The saturation field of the spin-1 Heisenberg J₁–J₂ chain with four-spin exchange

Each site n ∈ ℤ has a spin Sₙ of length 1 (ħ = 1), and

H = H₀ − h Sᶻ_total, with H₀ = Σₙ [Sₙ·Sₙ₊₁ + 1.5 Sₙ·Sₙ₊₂ − (Sₙ·Sₙ₊₂)(Sₙ₊₁·Sₙ₊₃)].

Bracket h_sat, the least h at which the polarized state is a ground state.

Bounds and percentage ranges are rounded outwards (lower ends down, upper ends up). Excesses come from the printed numbers.

The polarized state has ⟨H₀⟩ = 1 + 1.5 × 1 − 1 = 1.5 per site. A magnon (one spin lowered by a step) of momentum k costs h + T(k), with T(k) = −1 + 2 cos k − cos 2k.

With u = cos k, h + T = h − 2u² + 2u. This is h at k = 0 and h − 4 at k = π. Over all k, the largest root in h occurs at k = π. Below it a magnon lowers the energy, so h_sat ≥ h₁ = 4, where h + T = −2(u − 2)(u + 1).

N magnons that change H₀ by E prove h_sat ≥ −E/N. A site named twice is lowered twice. On Bloch sums of the magnon pairs S₁S₂, S₁S₄, S₁S₆ and S₁S₈ with momentum π, H₀ changes by [[−9, 2, 0, 0], [2, −3, −1, 0], [0, −1, −2, −1], [0, 0, −1, −2]], with lowest level at most −9.6169, so h_sat ≥ 4.8084, above h₁. Each row below limits the span from the first magnon to the last, in sites, which cramps the larger N.

N | greatest span | states | momentum | mean span | h_sat ≥ | above h₁?
2 | 48 | 49 | π | 1.2 | 4.8084 | yes
3 | 24 | 324 | 0.42π | 2.0 | 4.9493 | yes
4 | 12 | 430 | 0 | 2.8 | 5.7853 | yes
5 | 8 | 378 | 0.63π | 4.8 | 5.5046 | yes
6 | 6 | 216 | π | 4.9 | 5.2803 | yes

The four magnons favour S₁S₂S₂S₃ (24%), S₁S₁S₂S₂ (22%) and S₁S₂S₃S₄ (14%), with the rest spread over other configurations. A matrix-product state of bond dimension 16 has ⟨H₀⟩ ≤ −2.96707 and ⟨Sᶻ⟩ ≥ 0.27512 per site, which gives h_sat ≥ (1.5 + 2.96707)/(1 − 0.27512) ≥ 6.1624.

From above, H is the sum of the translates of

K = (1/3) (S₁·S₂ + S₂·S₃ + S₃·S₄) + (3/4) (S₁·S₃ + S₂·S₄) − (S₁·S₃)(S₂·S₄) − h[(1/4) (Sᶻ₁ + Sᶻ₂ + Sᶻ₃ + Sᶻ₄)],

whose polarized state lies below all its states with 1, 2, 3 and 4 magnons beyond h ≈ 4.354, 7.583, 7.980 and 8.537 respectively (no larger number needs more than the highest of these), so h_sat ≤ 8.537. Longer runs of sites, and added terms that cancel between translates, give these upper bounds:

cluster | equal shares | best terms added | excess over 6.1624 | time
S₁…S₄ | 8.537 | 8.50001 | 38% | 0.1 s
S₁…S₅ | 8.783 | 6.895 | 12% | 0.4 s

So 6.1624 ≤ h_sat ≤ 6.895, which exceeds h₁ by 54.0 to 72.4%. The lower bound comes from the matrix-product state, and the upper from the row S₁…S₅, by separate certificates that are not printed.

With coupling g on (Sₙ·Sₙ₊₂)(Sₙ₊₁·Sₙ₊₃), and 2, 3 and 4 magnons kept within spans of only 32, 16 and 10 sites, which can understate or hide their binding:

g | h₁ | reached at | from 2 to 4 magnons | best upper bound on S₁…S₅
−0.25 | 6.25 | cos k = −1/4 | 6.5799 (N = 2) | 7.0001
−0.5 | 4.5 | cos k = −1/2 | 5.9925 (N = 4) | 6.5793
−1.5 | 4 | k = π | 5.8180 (N = 4) | 7.3132
−2 | 4 | k = π | 5.9090 (N = 4) | 7.8382
−3 | 4 | k = π | 6.1486 (N = 4) | 8.9980